The vorticity at which a superconducting ring nucleates in a uniform field

The linearized Ginzburg–Landau operator H = (−i∇ − A)² + 4r² acts on the continuum ring 2/3 < r < 1, with ψ = 0 at r = 2/3 and ∂ψ/∂r = 0 at r = 1. The field is B = 2, in the hole too, so A_φ = r. Which angular factor e^(imφ) has the lowest level E, and what is E?

Bounds are rounded outwards (lower ones down, upper ones up). Gaps come from the printed numbers.

The enclosed flux is Φ = r² quanta, and sector m has the potential (m − Φ)²/r² + 4r². Since 4/9 ≤ Φ ≤ 1, any m < 0 or m > 1 has a higher potential everywhere than the nearer of those two, and can't be lowest. Put r = 2/3 + (1/3)x and call the radial function f(x). For f > 0 obeying the boundary conditions, a sector's lowest level lies within the range of Hf/f (Barta). When its numerator and denominator are expanded in x^j(1 − x)^(n − j), with n the larger degree, Hf/f is a weighted mean of the ratios of their coefficients. Numerical solutions suggest separating the sectors at 22.6.

m = 1: Hf = [−(324 + 324x + 81x²)f″ − (162 + 81x)f′ + (89 + 88x + 102x² + 40x³ + 5x⁴)f]/(36 + 36x + 9x²), with f′(1) = 0.
  f = x(56 − 14x − 16x² + 5x³), f′ = 56 − 28x − 48x² + 20x³,
  Hf/f = (45160 + 27658x − 7960x² − 6631x³ − 1472x⁴ − 200x⁵ + 120x⁶ + 25x⁷)/(2016 + 1512x − 576x² − 522x³ + 36x⁴ + 45x⁵).
The ratios are 45160/2016 ≈ 22.40, 343778/15624 ≈ 22.00, 1106348/50832 ≈ 21.76, 1949039/89838 ≈ 21.70, 2026164/92988 ≈ 21.79, 1239228/56277 ≈ 22.02, 411048/18414 ≈ 22.32, 56700/2511 ≈ 22.58, all below 22.6.

m = 0: Hf = [−(162 + 81x)f″ − 81f′ + (40 + 60x + 30x² + 5x³)f]/(18 + 9x).
  f = x(84 − 21x − 26x² + 9x³), f′ = 84 − 42x − 78x² + 36x³,
  Hf/f = (35436 + 5658x − 11444x² − 1410x³ − 345x⁴ + 140x⁵ + 45x⁶)/(1512 + 378x − 657x² − 72x³ + 81x⁴).
The ratios are 35436/1512 ≈ 23.437, 218274/9450 ≈ 23.098, 548386/23913 ≈ 22.933, 718114/31320 ≈ 22.928, 514881/22383 ≈ 23.003, 190350/8280 ≈ 22.989, 28080/1242 ≈ 22.609, all above 22.6.

So the ground state has m = 1. Polynomials fitted to flatten Hf/f about the numerical energies, checked exactly, for it and for m = 0, which lies about 0.750 higher:
degree | E ≥ | E ≤ | m = 0 level ≥ | ≤ | E's gap/splitting | seconds
3 | 15 | 28 | 15 | 29 | 17 | 0.004
4 | 21.91 | 22.57 | 22.77 | 23.06 | 0.88 | 0.008
6 | 22.1389 | 22.1439 | 22.8899 | 22.8939 | 0.0067 | 0.02
8 | 22.1413220 | 22.1413312 | 22.891786 | 22.891848 | 1.2e-5 | 0.03
11 | 22.141326618 | 22.141326688 | 22.891817792 | 22.891817829 | 9.3e-8 | 0.03

The candidate sectors' lowest levels are about 22.89182 (m = 0) and 22.14133 (m = 1).

The lowest sector as B is scaled:
factor | m | lower | upper
0.3 | 0 | 22.1457 | 22.1458
0.55 | 0 | 22.3199 | 22.3200
0.85 | 1 | 22.2137 | 22.2138
1 | 1 | 22.1413 | 22.1414
1.1 | 1 | 22.1135 | 22.1136
So E is lower at factor 0.85 than at 0.55, although the field is stronger.